Two-sided Dirac bounds for a quark with scalar confinement

In the continuum in three dimensions (ħ = c = 1, unit mass), the radial Dirac equations are G′ + κG/r = (1 + S + E − V)F and F′ − κF/r = (1 + S − E + V)G, with V = −0.8/√(r² + 1) and S = 2√r. Bound the lowest level above −1 for κ = −1, κ = −2 and κ = 1. Errors are relative to E.

Bounds are rounded outwards (lower ones down, upper ones up). Errors come from the printed numbers.

Eliminating F shows that Q = ∫[(G′ + κG/r)²/(1 + S + E − V) + (1 + S − E + V)G²] dr vanishes on an eigenfunction. Its denominator is positive for E > −1, as V ≤ S. Completing the square with any guess y(r) for −F/G gives Q ≥ ∫(1 + y²)(L − E)G² dr, where L = V + ((1 + S)(1 − y²) + y′ − 2κy/r)/(1 + y²). So E ≥ inf L. Since Q falls as E rises, any G with Q < 0 at a trial energy puts a level below it (Talman's minimax). Averages are taken in G². From a simple start, and with coefficients from convex optimization, each step adds the term that does best and can be rounded and proved in interval arithmetic, with near ties going to the shorter formula. A few of the others, picked by rank, are compared with it, using unrounded and uncertified optima. The tables give L at a few radii, the lower bound's error, and the time to round and prove it. Errors are measured from the middle of a validated node count's interval.

Take κ = −1.
1. With y = 0.3, L = V + (0.91(1 + S) + 0.6/r)/1.09 ≥ 2.35, tightest at r ≈ 0.64.
2. Adding e^(−r) removes 98% of the error. That gain would be 97% as large with r/(1 + r) and 46% with r/(0.01 + r²). With y = 0.509 − 0.4755e^(−r), y′ + 2y/r = 1.018/r + 0.4755(r − 2)e^(−r)/r and L ≥ 2.5894, tightest at r ≈ 0.38 and 1.2.
3. Adding r e^(−10r) removes 56% of the error. That gain would be 99% as large with r/√(0.04 + r²) and 61% with e^(−10r). With y = 0.506 − 0.472e^(−r) − 0.23r e^(−10r), y′ + 2y/r = 1.012/r + 0.472(r − 2)e^(−r)/r + (2.3r − 0.69)e^(−10r) and L ≥ 2.5925, tightest at r ≈ 0.52 and 0.98.
4. Adding r/(4 + r²) removes 63% of the error. That gain would be 49% as large with r e^(−0.5r) and 22% with 1/(0.1 + r). With y = 0.62 − 0.5947e^(−r) − 0.12r e^(−10r) − 0.3379r/(4 + r²), y′ + 2y/r = 1.24/r + 0.5947(r − 2)e^(−r)/r + (1.2r − 0.36)e^(−10r) − 0.3379(12 + r²)/(4 + r²)² and L ≥ 2.59403, tightest at r ≈ 0.25, 0.62 and 1.3.
A node count gives 2.594929 < E < 2.594930.
step | L(0.2) | L(0.43) | L(0.75) | L(1.2) | L(2) | error | time
1 | 3.55 | 2.47 | 2.37 | 2.61 | 3.11 | 9.4% | 20 ms
2 | 2.6203 | 2.5899 | 2.5926 | 2.5897 | 2.6317 | 0.21% | 0.2 s
3 | 2.5932 | 2.5928 | 2.5928 | 2.5938 | 2.6419 | 0.094% | 0.2 s
4 | 2.59488 | 2.59430 | 2.59410 | 2.59409 | 2.60084 | 0.035% | 0.4 s
G = r e^(−1.8r) has ⟨V + S⟩ ≈ 1.12929 and ⟨1.8²/(3.668 + S − V)⟩ ≈ 0.53858, whose sum is below 1.668, so E ≤ 2.668 (2.8%). G = r e^(−3.26√(r² + 1.44)) has ⟨V + S⟩ ≈ 1.0888112 and ⟨(3.26r/√(1.44 + r²))²/(3.59532 + S − V)⟩ ≈ 0.5065084, whose sum is below 1.59532, so E ≤ 2.59532 (0.015%). The Schrödinger equation gives about 3.258, rest mass included, which these bounds exclude even without the node count.

Take κ = −2.
1. With y = 0.3, L = V + (0.91(1 + S) + 1.2/r)/1.09 ≥ 3.03, tightest at r ≈ 0.99.
2. Adding e^(−r) removes 95% of the error. That gain would be 99% as large with r/√(4 + r²). With y = 0.436 − 0.4238e^(−r), y′ + 4y/r = 1.744/r + 0.4238(r − 4)e^(−r)/r and L ≥ 3.1797, tightest at r ≈ 0.30 and 1.2.
3. Adding r e^(−0.5r) removes 88% of the error. That gain would be 89% as large with 1/(2 + r). With y = 0.625 − 0.604e^(−r) − 0.1999r e^(−0.5r), y′ + 4y/r = 2.5/r + 0.604(r − 4)e^(−r)/r + 0.09995(r − 10)e^(−0.5r) and L ≥ 3.18618, tightest at r ≈ 0.68 and 1.6.
A node count gives 3.187031 < E < 3.187032.
step | L(0.4) | L(0.74) | L(1.1) | L(1.6) | L(2) | error | time
1 | 3.90 | 3.12 | 3.05 | 3.21 | 3.39 | 4.9% | 20 ms
2 | 3.1825 | 3.1854 | 3.1802 | 3.1902 | 3.2230 | 0.23% | 0.1 s
3 | 3.19433 | 3.18631 | 3.18679 | 3.18620 | 3.18741 | 0.027% | 0.2 s
G = r² e^(−2.1r) has ⟨V + S⟩ ≈ 1.59551 and ⟨2.1²/(4.237 + S − V)⟩ ≈ 0.64105, whose sum is below 2.237, so E ≤ 3.237 (1.6%). G = r² e^(−4.2√(r² + 4)) has ⟨V + S⟩ ≈ 1.5644193 and ⟨(4.2r/√(4 + r²))²/(4.18745 + S − V)⟩ ≈ 0.6230274, whose sum is below 2.18745, so E ≤ 3.18745 (0.013%).

Take κ = 1.
1. With y = −0.58/r + 0.4, y′ − 2y/r = 1.74/r² − 0.8/r and L ≥ 3.154, tightest at r ≈ 0.051 and 1.0.
2. Adding r/(2 + r) removes 99% of the error. That gain would be 99% as large with e^(−0.5r). With y = −0.5426/r + 0.19123 + 0.52867r/(2 + r), y′ − 2y/r = 1.6278/r² − 0.38246/r − 1.05734(1 + r)/(2 + r)² and L ≥ 3.236, tightest at r ≈ 0.52 and 1.7.
3. Adding r/√(0.25 + r²) removes 70% of the error. That gain would be 95% as large with e^(−10r). With y = −0.555/r + 0.2524 + 0.5149r/(2 + r) − 0.04969r/√(0.25 + r²), y′ − 2y/r = 1.665/r² − 0.5048/r − 1.0298(1 + r)/(2 + r)² + 0.09938(1 + 8r²)/(1 + 4r²)^(3/2) and L ≥ 3.23637, tightest at r ≈ 0.35 and 0.94.
A node count gives 3.236525 < E < 3.236526.
step | L(0.3) | L(0.67) | L(1.1) | L(1.6) | L(2) | error | time
1 | 3.362 | 3.237 | 3.160 | 3.275 | 3.414 | 2.5% | 60 ms
2 | 3.24310 | 3.23617 | 3.23601 | 3.23602 | 3.23611 | 0.016% | 0.2 s
3 | 3.23652 | 3.23651 | 3.23640 | 3.23642 | 3.23651 | 0.0048% | 0.4 s
G = r² e^(−2r) has ⟨V + S⟩ ≈ 1.66090 and ⟨(3/r − 2)²/(4.293 + S − V)⟩ ≈ 0.63121, whose sum is below 2.293, so E ≤ 3.293 (1.7%). G = r² e^(−4.74√(r² + 6.25)) has ⟨V + S⟩ ≈ 1.5985450 and ⟨(3/r − 4.74r/√(6.25 + r²))²/(4.23688 + S − V)⟩ ≈ 0.6383257, whose sum is below 2.23688, so E ≤ 3.23688 (0.011%).

Without the node counts, the best bounds above put E(−2) − E(−1) between 0.5908 and 0.5935, and E(1) − E(−2) between 0.0489 and 0.0507, which fixes the sign of this spin–orbit splitting.